Sums of squares for a spin-½ chain of period two with XIX, XYY, ZZ and Z terms

Each cell n ∈ ℤ has two spins ½, with Pauli matrices (Xₙ, Yₙ, Zₙ) and (X′ₙ, Y′ₙ, Z′ₙ), and

H = Σₙ [−XₙXₙ₊₁ + 0.5 XₙY′ₙYₙ₊₁ + 0.75 ZₙZ′ₙ + Z′ₙ].

Bound the ground-state energy per cell, e, by writing H as a constant plus squares.

Bounds are rounded outwards (lower ones down, upper ones up), but values after ≈ are rounded to the nearest. Gaps come from the printed numbers.

Term by term, e ≥ −3.25. Anticommuting terms do better: (−X₁X₂ + 0.5X₁Y′₁Y₂ + 0.75Z₂Z′₂)² = 1.8125, which leaves Z′₁, so e ≥ −1 − √1.8125 ≥ −2.347.

A square A†A has a nonnegative mean, and a Pauli string's lies in [−1, 1]. Write ≃ for equality once summed over translates.
A = 4 + 4Z′₁ + X₁Y′₁Y₂ has A†A = 33 + 32Z′₁ + 8X₁Y′₁Y₂.
B = 5 + 3Z₂Z′₂ − 4X₁X₂ + X₁Y′₁Y₂ has B†B = 51 + 30Z₂Z′₂ − 40X₁X₂ + 10X₁Y′₁Y₂ ≃ 51 + 30Z₁Z′₁ − 40X₁X₂ + 10X₁Y′₁Y₂.
The summand of H is then ≃ 0.03125 A†A + 0.025 B†B − 2.30625, so e ≥ −2.30625.

A better choice:
C = 4 + 4Z′₁ + X₁Y′₁Y₂ has C†C = 33 + 32Z′₁ + 8X₁Y′₁Y₂.
D = 2 − 6X₁X₂ − 3iY₁X₂ + 3X₂X₃ + X₁Y′₁Y₂ has D†D = 59 − 36Z₁ − 24X₁X₂ + 12X₂X₃ − 36X₁X₃ + 4X₁Y′₁Y₂ ≃ 59 − 36Z₁ − 12X₁X₂ − 36X₁X₃ + 4X₁Y′₁Y₂.
E = 12 + 2Z₂ + 8Z₂Z′₂ − 5X₁X₂ − 5X₂X₃ + 3X₁Y′₁Y₂ has E†E = 271 + 48Z₂ + 32Z′₂ + 192Z₂Z′₂ − 120X₁X₂ − 120X₂X₃ + 50X₁X₃ + 72X₁Y′₁Y₂ ≃ 271 + 48Z₁ + 32Z′₁ + 192Z₁Z′₁ − 240X₁X₂ + 50X₁X₃ + 72X₁Y′₁Y₂.
The summand of H is then ≃ (19/768) C†C + (1/192) D†D + (1/256) E†E − 419/192 + (1/12) Z′₁ − (1/128) X₁X₃, so e ≥ −419/192 − 1/12 − 1/128 = −291/128 ≈ −2.2734.

Matrix-product states of bond dimension χ give e ≤ −2.187 (χ = 2) and −2.188 (χ = 4 to 32). From its unrounded means, the best has ⟨C†C⟩ = 0.14, ⟨D†D⟩ = 5.7 and ⟨E†E⟩ = 12.44. With their weights these contribute 0.003 + 0.030 + 0.049 = 0.082 to its excess of about 0.085 over −291/128, and the leftover strings the rest. The best product state found has −2.1406, which puts the correlation energy at about 0.0474. Gaps to −2.188 below are fractions of that.

A semidefinite program finds the best squares built from all strings, of limited length, in a window of sites (ordered 1, 1′, 2, …), with leftover terms of H bounded by their size:

most factors | most sites spanned | window | strings | e ≥ | gap | time
1 | 1 | 4 | 13 | −2.889 | 15× | 0.02 s
1 | 1 | 12 | 37 | −2.850 | 14× | 0.03 s
2 | 2 | 4 | 40 | −2.295 | 226% | 0.04 s
2 | 2 | 10 | 112 | −2.226 | 80% | 0.2 s
2 | 3 | 6 | 100 | −2.228 | 84% | 0.2 s
3 | 3 | 4 | 112 | −2.295 | 226% | 0.09 s
3 | 3 | 6 | 208 | −2.227 | 82% | 0.9 s
2 | 3 | 10 | 184 | −2.204 | 34% | 1 s
3 | 4 | 6 | 397 | −2.227 | 82% | 3 s

So −2.204 ≤ e ≤ −2.188. The lower bound comes from the row (2, 3, 10), by a separate certificate that is not printed. The row (2, 2, 10) falls from −2.226 to −2.233 when the squares may not use YₙZ′ₙ anywhere, −2.232 without Xₙ, −2.232 without XₙX′ₙ, −2.231 without XₙY′ₙ, −2.230 without Y′ₙXₙ₊₁, −2.229 without Yₙ, −2.228 without Z′ₙYₙ₊₁ and −2.228 without XₙZ′ₙ. Other strings, which it uses no more than these, were not tested.

uncertified mean | best row's optimum | trial state
XₙXₙ₊₁ | 0.781 | 0.810
XₙY′ₙYₙ₊₁ | −0.181 | −0.166
ZₙZ′ₙ | −0.467 | −0.414
Z′ₙ | −0.981 | −0.985
Zₙ | 0.454 | 0.405
XₙXₙ₊₂ | 0.752 | 0.787